Is there a bond in the 6gπ state of NeH¹⁰⁺?

An electron in ℝ³ has H = −½Δ − 10/r_A − 1/r_B in atomic units, with A and B fixed R apart. In ξ = (r_A+r_B)/R and η = (r_B−r_A)/R, the level that becomes 6g in the united atom, 6gπ, has axial angular momentum m = 1, one node in ξ and 3 nodes in η. With its energy E(R), does W = E + 10/R have a well, or dip under its limit at infinite R?

Bounds are rounded outwards (lower ones down, upper ones up), with distances after "good to" rounded up. The percentage and the limit on t come from the printed numbers, and are rounded down.

3pπ, 4dπ, 5fπ and 6gπ never cross, so at large R they end at −50/9 (n = 3 on A), −25/8 (n = 4 on A), −2 (n = 5 on A) and −25/18 (n = 6 on A), 6gπ with parabolic numbers n₁ = 1, n₂ = 3. There W ≈ −25/18 + 9/R − 9/(5R²) + 99/(50R³) (uncertified), which repels at long range through the charges 1 and 9 of the fragments.

With E = −2p²/R², 2r_Ar_B(H−E) is the sum of X = −∂(ξ²−1)∂ + 1/(ξ²−1) + p²(ξ²−1) − 11Rξ on ξ > 1 and Y = −∂(1−η²)∂ + 1/(1−η²) + p²(1−η²) − 9Rη on |η| < 1. X's second eigenvalue α and Y's fourth β grow with p and cancel at the level, so 6gπ lies above a trial energy exactly when α + β > 0 there. On Laguerre and Legendre series, X and Y are diagonal plus a sum of squares. Dropping the squares beyond a cut gives exact floors under α and β, and zeroing the coefficients beyond it gives ceilings. At R = 43.6, cuts at N Laguerre and L Legendre terms give:
N | L | W ≥ | W ≤ | above −25/18?
3 | 17 | −3.408 | −0.832 | undecided
3 | 19 | −2.675 | −0.950 | undecided
3 | 21 | −2.034 | −1.046 | undecided
3 | 24 | −1.304 | −1.140 | yes
3 | 27 | −1.211 | −1.176 | yes
3 | 30 | −1.186 | −1.182 | yes

By the virial theorem the product RE falls as R grows, with slope −⟨−½Δ⟩. So a floor under E at R keeps W ≥ −25/18 inwards as far as (RE + 10)/(−25/18). From R = 50:
E(50) ≥ −1.41, so RW ≥ 50×(−1.41) + 10 = −60.5, good to 43.6.
E(43.6) ≥ −1.42, so RW ≥ 43.6×(−1.42) + 10 = −51.912, good to 37.4.
E(37.4) ≥ −1.42, so RW ≥ 37.4×(−1.42) + 10 = −43.108, good to 31.1.
E(31.1) ≥ −1.43, so RW ≥ 31.1×(−1.43) + 10 = −34.473, good to 24.9.
E(24.9) ≥ −1.44, so RW ≥ 24.9×(−1.44) + 10 = −25.856, good to 18.7.
E(18.7) ≥ −1.45, so RW ≥ 18.7×(−1.45) + 10 = −17.115, good to 12.4.
E(12.4) ≥ −1.48, so RW ≥ 12.4×(−1.48) + 10 = −8.352, good to 6.1.
E(6.1) ≥ −1.59, so RW ≥ 6.1×(−1.59) + 10 = 0.301, which isn't negative.
These 8 steps (60 ms) prove W ≥ −25/18 for all R ≤ 50. They exclude neither a well above −25/18 nor one beyond 50. The 9/R alone would allow steps of 9/(25/18) ≈ 6.48; the first is 6.4, and the shortest but the last 6.2.

At R = 43.6, E ≤ −1.4127 lies at least 0.0238 under −25/18, which is at least 10.3% of the repulsion 10/43.6. Multiplying both charges by t and dividing R by t multiplies E by t² and the repulsion by t³, so 6gπ would dip under its limit for t < 0.103.